Energy bounds for the spin-½ XXZ chain with period-doubling bonds

An infinite chain has spins Sₙ of length ½ (ħ = 1). A bond of type A adds −0.5 (SˣₙSˣₙ₊₁ + SʸₙSʸₙ₊₁) − SᶻₙSᶻₙ₊₁ to H, and one of type B adds SˣₙSˣₙ₊₁ + SʸₙSʸₙ₊₁ + 2 SᶻₙSᶻₙ₊₁. The letters are those of the infinite word that A → AB, B → AA generates. Bound the ground-state energy per site, e.

Bounds are rounded outwards (lower ones down, upper ones up). Gaps come from the printed bounds.

The word begins ABAAABABABAAABAAABAAABAB. The letter counts transform by [[1, 2], [1, 0]], with leading eigenvalue 2, so A and B have frequencies 2/3 and 1/3. Counting longer words in the substituted ones gives theirs likewise. Share each term equally among the windows of three spins that hold it. H is the sum of the windows' operators, so e is at least the mean of their lowest levels.

bonds | frequency | operator | lowest level
AA | 1/3 | −0.25 (Sˣ₁Sˣ₂ + Sʸ₁Sʸ₂) − 0.5 Sᶻ₁Sᶻ₂ − 0.25 (Sˣ₂Sˣ₃ + Sʸ₂Sʸ₃) − 0.5 Sᶻ₂Sᶻ₃ | −0.25
AB | 1/3 | −0.25 (Sˣ₁Sˣ₂ + Sʸ₁Sʸ₂) − 0.5 Sᶻ₁Sᶻ₂ + 0.5 (Sˣ₂Sˣ₃ + Sʸ₂Sʸ₃) + Sᶻ₂Sᶻ₃ | −(1 + √57)/16 ≈ −0.5344
BA | 1/3 | 0.5 (Sˣ₁Sˣ₂ + Sʸ₁Sʸ₂) + Sᶻ₁Sᶻ₂ − 0.25 (Sˣ₂Sˣ₃ + Sʸ₂Sʸ₃) − 0.5 Sᶻ₂Sᶻ₃ | −(1 + √57)/16 ≈ −0.5344

So e ≥ −0.4396.

On four spins equal shares give −0.4373. Shares may depend on the word, if they still add up along the chain. These optimized and rounded ones do better:

bonds | frequency | operator | lowest level
AAA | 1/6 | −0.5 (Sˣ₂Sˣ₃ + Sʸ₂Sʸ₃) − Sᶻ₂Sᶻ₃ | −0.25
AAB | 1/6 | −0.5 (Sˣ₂Sˣ₃ + Sʸ₂Sʸ₃) − Sᶻ₂Sᶻ₃ + 0.5 (Sˣ₃Sˣ₄ + Sʸ₃Sʸ₄) + Sᶻ₃Sᶻ₄ | −√6/4 ≈ −0.6124
ABA | 1/3 | 0 | 0
BAA | 1/6 | 0.5 (Sˣ₁Sˣ₂ + Sʸ₁Sʸ₂) + Sᶻ₁Sᶻ₂ − 0.5 (Sˣ₂Sˣ₃ + Sʸ₂Sʸ₃) − Sᶻ₂Sᶻ₃ | −√6/4 ≈ −0.6124
BAB | 1/6 | 0.5 (Sˣ₁Sˣ₂ + Sʸ₁Sʸ₂) + Sᶻ₁Sᶻ₂ − 0.5 (Sˣ₂Sˣ₃ + Sʸ₂Sʸ₃) − Sᶻ₂Sᶻ₃ + 0.5 (Sˣ₃Sˣ₄ + Sʸ₃Sʸ₄) + Sᶻ₃Sᶻ₄ | −(1 + √57)/8 ≈ −1.0687

So e ≥ −0.4240.

From above, cut the chain into blocks in symmetrized ground states, so that cut bonds average to zero. For example, open blocks have ground energies −0.250 for A, −1.000 for B, −0.750 for AAA, −1.317 for AAB, −1.225 for ABA and −2.038 for BAB. Optimized cuts give e ≤ −0.374 for blocks of up to 2 spins, −0.389 for 4, −0.397 for 6, −0.401 for 8, −0.403 for 10, −0.4053 for 12 and −0.4068 for 14. With up to six, the main blocks are BAAAB (28% of the spins), AABAA (25%) and BABAB (19%). After 10 substitutions A and B become blocks of 1024 and 1024 spins that tile the chain with the frequencies of A and B. On them, matrix-product states of bond dimension 16 have energies of at most −422.15 and −422.15, so the mean energy over the mean length gives e ≤ −0.4122.

In the optimized lower bounds below, each window may pass to the next any operator on their common spins, which can beat the shares printed above. A gap is the distance to −0.4122, as a fraction of |e| ≈ 0.4122.

spins | words | equal shares | gap | optimized | gap | time
3 | 3 | −0.4396 | 6.6% | −0.4396 | 6.6% | 0.1 s
4 | 5 | −0.4373 | 6.1% | −0.4240 | 2.9% | 0.3 s
5 | 6 | −0.429 | 4.1% | −0.4184 | 1.5% | 0.5 s
6 | 8 | −0.427 | 3.6% | −0.4149 | 0.66% | 1 s
7 | 10 | −0.424 | 2.9% | −0.4144 | 0.53% | 13 s

Hence −0.4144 ≤ e ≤ −0.4122. The lower bound comes from the optimized windows of seven spins in this table, by a separate certificate that is not printed.